A one-dimensional mixture of three Bose gases and two Fermi gases with contact repulsion

Spinless particles fill an infinite line, with ħ = 1, total density 1 and pair potentials λc δ(x − x′). We bound the ground-state energy per particle, E, at λ = 0.05, 0.1, 0.5 and 5.

Species | Density | Mass | c with A | c with B | c with C | c with D | c with E
A (boson) | 0.1 | 1 | 3 | 3 | 2 | 1 | 5
B (boson) | 0.3 | 1 | 3 | 4 | 1 | 1 | 3
C (boson) | 0.2 | 1 | 2 | 1 | 2 | 2 | 1
D (fermion) | 0.1 | 1 | 1 | 1 | 2 | – | 2
E (fermion) | 0.3 | 0.5 | 5 | 3 | 1 | 2 | –

Bounds on E and e(γ) are rounded outwards (lower ones down, upper ones up). Gaps come from the printed numbers.

A Lieb–Liniger gas of density n, inverse mass μ and coupling g has the energy density μn³e(γ)/2, with γ = g/(μn). Here e rises from γ at weak coupling to π²/3, and is enclosed from its integral equation, at the unrounded γ. The lowest state of any symmetry is bosonic, so this is a lower bound for any set of species that share μ and g. Split H into such pieces, where the μ's of those that hold a species add to at most its 1/mass, and the g's of those that hold a pair to at most its λc. The pieces' energies add to a lower bound. Like fermions never meet, so their coupling counts as ∞.

λ | Piece | n | μ | g | γ | e(γ) ≥ | Energy
0.05 | ABCDE | 1 | 0.074 | 0.05 | 0.676 | 0.4691 | 0.01736
0.05 | ABE | 0.7 | 0.093 | 0.1 | 1.54 | 0.8768 | 0.01398
0.05 | CD | 0.3 | 0.2 | 0.05 | 0.833 | 0.5547 | 0.00150
0.05 | DE | 0.4 | 0.015 | 0.05 | 8.33 | 2.177 | 0.00104
0.05 | B | 0.3 | 0.833 | 0.05 | 0.200 | 0.1646 | 0.00185
0.05 | D | 0.1 | 0.711 | ∞ | ∞ | 3.289 | 0.00117
0.05 | E | 0.3 | 1.818 | ∞ | ∞ | 3.289 | 0.08072
So E ≥ 0.1176. Unused coupling: AC 0.05, AE 0.1.
0.1 | ABCDE | 1 | 0.14 | 0.1 | 0.714 | 0.49066 | 0.03435
0.1 | ABE | 0.7 | 0.19 | 0.2 | 1.50 | 0.86379 | 0.02815
0.1 | CD | 0.3 | 0.4 | 0.1 | 0.833 | 0.55472 | 0.00300
0.1 | DE | 0.4 | 0.029 | 0.1 | 8.62 | 2.2027 | 0.00204
0.1 | B | 0.3 | 0.67 | 0.1 | 0.498 | 0.36444 | 0.00330
0.1 | D | 0.1 | 0.431 | ∞ | ∞ | 3.2898 | 0.00071
0.1 | E | 0.3 | 1.641 | ∞ | ∞ | 3.2898 | 0.07288
So E ≥ 0.1444. Unused coupling: AC 0.1, AE 0.2.
0.5 | ABCDE | 1 | 0.43 | 0.5 | 1.16 | 0.7163 | 0.1540
0.5 | ABE | 0.7 | 0.536 | 1 | 2.67 | 1.260 | 0.1158
0.5 | CD | 0.3 | 0.45 | 0.478 | 3.54 | 1.484 | 0.0090
0.5 | DE | 0.4 | 0.119 | 0.5 | 10.5 | 2.345 | 0.0089
0.5 | B | 0.3 | 0.034 | 0.5 | 49.0 | 3.037 | 0.0014
0.5 | C | 0.2 | 0.12 | 0.022 | 0.917 | 0.5976 | 0.0003
0.5 | D | 0.1 | 0.001 | ∞ | ∞ | 3.289 | 2×10⁻⁶
0.5 | E | 0.3 | 0.915 | ∞ | ∞ | 3.289 | 0.0406
So E ≥ 0.330. Unused coupling: AC 0.5, AE 1, CD 0.022.
5 | ABCDE | 1 | 0.82 | 5 | 6.10 | 1.931 | 0.792
5 | ABE | 0.7 | 0.176 | 10 | 81.2 | 3.133 | 0.095
5 | DE | 0.4 | 0.176 | 5 | 71.0 | 3.112 | 0.018
5 | B | 0.3 | 0.004 | 5 | 4170 | 3.286 | 0.0002
5 | C | 0.2 | 0.18 | 5 | 139 | 3.197 | 0.002
5 | D | 0.1 | 0.004 | ∞ | ∞ | 3.289 | 7×10⁻⁶
5 | E | 0.3 | 0.828 | ∞ | ∞ | 3.289 | 0.037
So E ≥ 0.94. Unused coupling: AC 5, AE 10, CD 5.

From above, a group of species shares one Lieb–Liniger wavefunction, with μ averaged over its particles and g over its pairs. Groups that overlap are independent, and add the mean field λc n n′ for each two of their species. Separate domains divide the line; n is then the density inside one, and its energy is weighted by its share.

λ | Group | Domain (share) | n | μ | g | γ | e(γ) ≤ | Energy
0.05 | AB | 1 (1) | 0.4 | 1 | 0.178125 | 0.445 | 0.3320 | 0.01062
0.05 | C | 1 (1) | 0.2 | 1 | 0.1 | 0.500 | 0.3660 | 0.00146
0.05 | D | 1 (1) | 0.1 | 1 | ∞ | ∞ | 3.290 | 0.00165
0.05 | E | 1 (1) | 0.3 | 2 | ∞ | ∞ | 3.290 | 0.08883
Mean field adds 0.03600, so E ≤ 0.1386.
0.1 | AB | 1 (1) | 0.4 | 1 | 0.35625 | 0.891 | 0.5845 | 0.01870
0.1 | C | 1 (1) | 0.2 | 1 | 0.2 | 1.00 | 0.6393 | 0.00256
0.1 | D | 1 (1) | 0.1 | 1 | ∞ | ∞ | 3.290 | 0.00165
0.1 | E | 1 (1) | 0.3 | 2 | ∞ | ∞ | 3.290 | 0.08883
Mean field adds 0.07200, so E ≤ 0.1838.
0.5 | A | 1 (0.09) | 10/9 | 1 | 1.5 | 1.35 | 0.7996 | 0.0494
0.5 | B | 2 (0.91) | 30/91 | 1 | 2 | 6.07 | 1.928 | 0.0314
0.5 | C | 2 (0.91) | 20/91 | 1 | 1 | 4.55 | 1.691 | 0.0082
0.5 | D | 2 (0.91) | 10/91 | 1 | ∞ | ∞ | 3.290 | 0.0020
0.5 | E | 2 (0.91) | 30/91 | 2 | ∞ | ∞ | 3.290 | 0.1073
Mean field adds 0.2857, so E ≤ 0.484.
5 | AB | 1 (0.38) | 20/19 | 1 | 285/16 | 16.9 | 2.640 | 0.585
5 | C | 2 (0.51) | 20/51 | 1 | 10 | 25.5 | 2.832 | 0.044
5 | E | 2 (0.51) | 10/17 | 2 | ∞ | ∞ | 3.290 | 0.342
5 | D | 3 (0.11) | 10/11 | 1 | ∞ | ∞ | 3.290 | 0.136
Mean field adds 0.588, so E ≤ 1.70.

Method | λ = 0.05 | λ = 0.1 | λ = 0.5 | λ = 5
E ≥, pieces of one species (0.05 s per λ) | 0.0986 | 0.1044 | 0.125 | 0.14
E ≥, pieces of up to two species (0.2 s) | 0.1077 | 0.1242 | 0.231 | 0.46
E ≥, pieces of up to three species (0.4 s) | 0.1158 | 0.1401 | 0.296 | 0.71
E ≥, pieces of up to four species (0.5 s) | 0.1166 | 0.1424 | 0.320 | 0.83
E ≥, pieces of up to five species (0.5 s) | 0.1176 | 0.1444 | 0.330 | 0.94
E ≤, all independent | 0.1392 | 0.1855 | 0.531 | 4.20
E ≤, one group | 2.1385 | 2.1385 | 2.139 | 2.14
E ≤, all apart | 0.4068 | 0.5093 | 0.932 | 1.77
E ≤, best grouping | 0.1386 | 0.1838 | 0.484 | 1.70
best gap/upper bound | 15% | 21% | 32% | 45%